Spin-1 Ising chain, with J₁, J₂, L, W and D

An infinite chain has spins S = 0 or ±1. The energy is the sum over i of w = J₁Sᵢ₋₁Sᵢ + J₂Sᵢ₋₂Sᵢ + LSᵢ₋₂Sᵢ₋₁²Sᵢ + WSᵢ₋₂Sᵢ₋₁Sᵢ + DSᵢ². Bound the least energy per site, E₀, over all sequences, for (J₁, J₂, L, W, D) = (2, −3, 2, 3, 3), (2, 3, 1, −2, 2) and (2, −4, 3, 1, 2).

A sequence is a walk v → v′ on 9 states, the last two symbols, and w(x) is the cost of appending x. For any function u, u(v′) − u(v) telescopes, so E₀ ≥ min [w + u(v′) − u(v)] over all steps. Any cycle's mean cost is an upper bound, and the best u reaches the minimum mean cycle.

For (2, −3, 2, 3, 3), no step is cheaper than appending + to +−, so E₀ ≥ −2 − 3 + 2 − 3 + 3 = −3. Let fₖ(v) = min [w + fₖ₋₁(v′)], with f₀ = 0, be the least cost of k steps from v.

v | w(+) | w(0) | w(−) | f₁ | f₂ | f₃ | f₄
++ | 7 | 0 | −1 | −1 | −4 | −4 | −4
+0 | 0 | 0 | 6 | 0 | 0 | −2 | −2
+− | −3 | 0 | 9 | −3 | −3 | −3 | −4
0+ | 5 | 0 | 1 | 0 | −2 | −2 | −2
00 | 3 | 0 | 3 | 0 | 0 | 0 | 0
0− | 1 | 0 | 5 | 0 | 0 | 0 | 0
−+ | 3 | 0 | 3 | 0 | 0 | −1 | −2
−0 | 6 | 0 | 0 | 0 | 0 | 0 | 0
−− | 5 | 0 | 1 | 0 | 0 | 0 | 0

Cutting the walk into free pieces of k steps gives E₀ ≥ min fₖ/k = −3, −2, −4/3, −1. Karp's algorithm finds the cycle (+0+−), which gives E₀ ≤ −1/2, leaving gaps of 33%, 20%, 11%, 6.7%. Gaps are relative to the full range of the energy per site, from the minimum to the maximum mean cycle, 15/2. Take u = min [fₖ + (1/2)k] over k = 0 to 4. Then no excess Δ = w + u(v′) − u(v) + 1/2 is negative:

v | u | Δ(+) | Δ(0) | Δ(−)
++ | −3 | 15/2 | 3 | 0
+0 | −1/2 | 0 | 1 | 7
+− | −5/2 | 0 | 3 | 12
0+ | −1 | 7/2 | 1 | 0
00 | 0 | 5/2 | 1/2 | 7/2
0− | 0 | 3/2 | 1/2 | 11/2
−+ | 0 | 1/2 | 0 | 1
−0 | 0 | 11/2 | 1/2 | 1/2
−− | 0 | 11/2 | 1/2 | 3/2

Δ vanishes along +− → −+ → +0 → 0+ → +−, which repeats (+0+−), so E₀ = (2J₂ + L + 3D − 2J₁ − W)/4 = −1/2. No other cycle ties. A cheapest fault, …(+0+−) ++− (+0+−)…, pays 1/2 on −+ → ++. Now vary W alone. As E₀ is concave, certificates at the crossings and limits (not shown) prove the whole table.

a ground state | E₀ | range
(+−−) | (8 + 3W)/3 | W ≤ −29/9
(+−0−) | (1 + W)/4 | −29/9 ≤ W ≤ −1
(0) | 0 | −1 ≤ W ≤ 1
(+0+−) | (1 − W)/4 | 1 ≤ W ≤ 29/9
(++−) | (8 − 3W)/3 | W ≥ 29/9

For (2, 3, 1, −2, 2), no step is cheaper than appending + to −−, so E₀ ≥ −2 − 3 − 1 − 2 + 2 = −6.

v | w(+) | w(0) | w(−) | f₁ | f₂ | f₃ | f₄
++ | 6 | 0 | −2 | −2 | −4 | −10 | −10
+0 | 5 | 0 | −1 | −1 | −1 | −3 | −3
+− | 6 | 0 | −2 | −2 | −8 | −8 | −9
0+ | 4 | 0 | 0 | 0 | −2 | −8 | −8
00 | 2 | 0 | 2 | 0 | 0 | 0 | −6
0− | 0 | 0 | 4 | 0 | −2 | −2 | −6
−+ | 2 | 0 | 2 | 0 | −1 | −6 | −8
−0 | −1 | 0 | 5 | −1 | −1 | −3 | −9
−− | −6 | 0 | 10 | −6 | −6 | −7 | −12

So E₀ ≥ min fₖ/k = −6, −4, −10/3, −3. Karp's algorithm finds the cycle (+−−), which gives E₀ ≤ −2, leaving gaps of 33%, 17%, 11%, 8.3%. Gaps are relative to the full range, 12. Take u = min [fₖ + 2k] over k = 0 to 4. Then no excess Δ = w + u(v′) − u(v) + 2 is negative:

v | u | Δ(+) | Δ(0) | Δ(−)
++ | −4 | 8 | 6 | 0
+0 | 0 | 5 | 2 | 1
+− | −4 | 12 | 5 | 0
0+ | −2 | 4 | 4 | 0
00 | 0 | 2 | 2 | 4
0− | 0 | 2 | 1 | 2
−+ | 0 | 0 | 2 | 0
−0 | −1 | 0 | 3 | 8
−− | −4 | 0 | 5 | 12

Δ vanishes along −− → −+ → +− → −−, which repeats (+−−), so E₀ = (3W + 3D − J₁ − J₂ − L)/3 = −2. Other cycles, such as (++−−), have no excess either. In all, 5 steps on 4 states lie on such cycles. The largest eigenvalue of their adjacency matrix is the root 1.2207 of x⁴ − x − 1, whose logarithm, 0.199, is the residual entropy per site. Now vary L alone.

a ground state | E₀ | range
(+−) | 3 + L | L ≤ −19/5
(+0−+−0) | (L − 1)/6 | −19/5 ≤ L ≤ −3
(+−−) | (−5 − L)/3 | −3 ≤ L ≤ 1
(++−−) | −1 − L | L ≥ 1

For (2, −4, 3, 1, 2), no step is cheaper than appending + to +0, so E₀ ≥ −4 + 2 = −2.

v | w(+) | w(0) | w(−) | f₁ | f₂ | f₃ | f₄
++ | 4 | 0 | 0 | 0 | −2 | −2 | −4
+0 | −2 | 0 | 6 | −2 | −2 | −4 | −4
+− | −2 | 0 | 6 | −2 | −2 | −4 | −4
0+ | 4 | 0 | 0 | 0 | −2 | −2 | −4
00 | 2 | 0 | 2 | 0 | 0 | 0 | 0
0− | 0 | 0 | 4 | 0 | −2 | −2 | −4
−+ | 4 | 0 | 0 | 0 | −2 | −2 | −4
−0 | 6 | 0 | −2 | −2 | −2 | −4 | −4
−− | 2 | 0 | 2 | 0 | −2 | −2 | −4

So E₀ ≥ min fₖ/k = −2, −1, −4/3, −1. Karp's algorithm finds the cycle (+0), which gives E₀ ≤ −1, leaving gaps of 20%, 0, 6.7%, 0. Gaps are relative to the full range, 5. Take u = min [fₖ + k] over k = 0 to 4. Then no excess Δ = w + u(v′) − u(v) + 1 is negative:

v | u | Δ(+) | Δ(0) | Δ(−)
++ | 0 | 5 | 0 | 0
+0 | −1 | 0 | 2 | 8
+− | −1 | 0 | 1 | 8
0+ | 0 | 5 | 0 | 0
00 | 0 | 3 | 1 | 3
0− | 0 | 1 | 0 | 5
−+ | 0 | 5 | 0 | 0
−0 | −1 | 8 | 2 | 0
−− | 0 | 3 | 0 | 3

Δ vanishes along +0 → 0+ → +0, which repeats (+0), so E₀ = (J₂ + D)/2 = −1. Other cycles, such as (+−), (0−) and (+0+−), have no excess either. In all, 8 steps on 6 states lie on such cycles. The largest eigenvalue of their adjacency matrix is the root 1.4142 of x² − 2, whose logarithm, 0.347, is the residual entropy per site. Now vary W alone.

a ground state | E₀ | range
(+−−) | (5 + 3W)/3 | W ≤ −29/9
(+−0−) | (W − 3)/4 | −29/9 ≤ W ≤ −1
(+0) | −1 | −1 ≤ W ≤ 1
(+0+−) | (−3 − W)/4 | 1 ≤ W ≤ 29/9
(++−) | (5 − 3W)/3 | W ≥ 29/9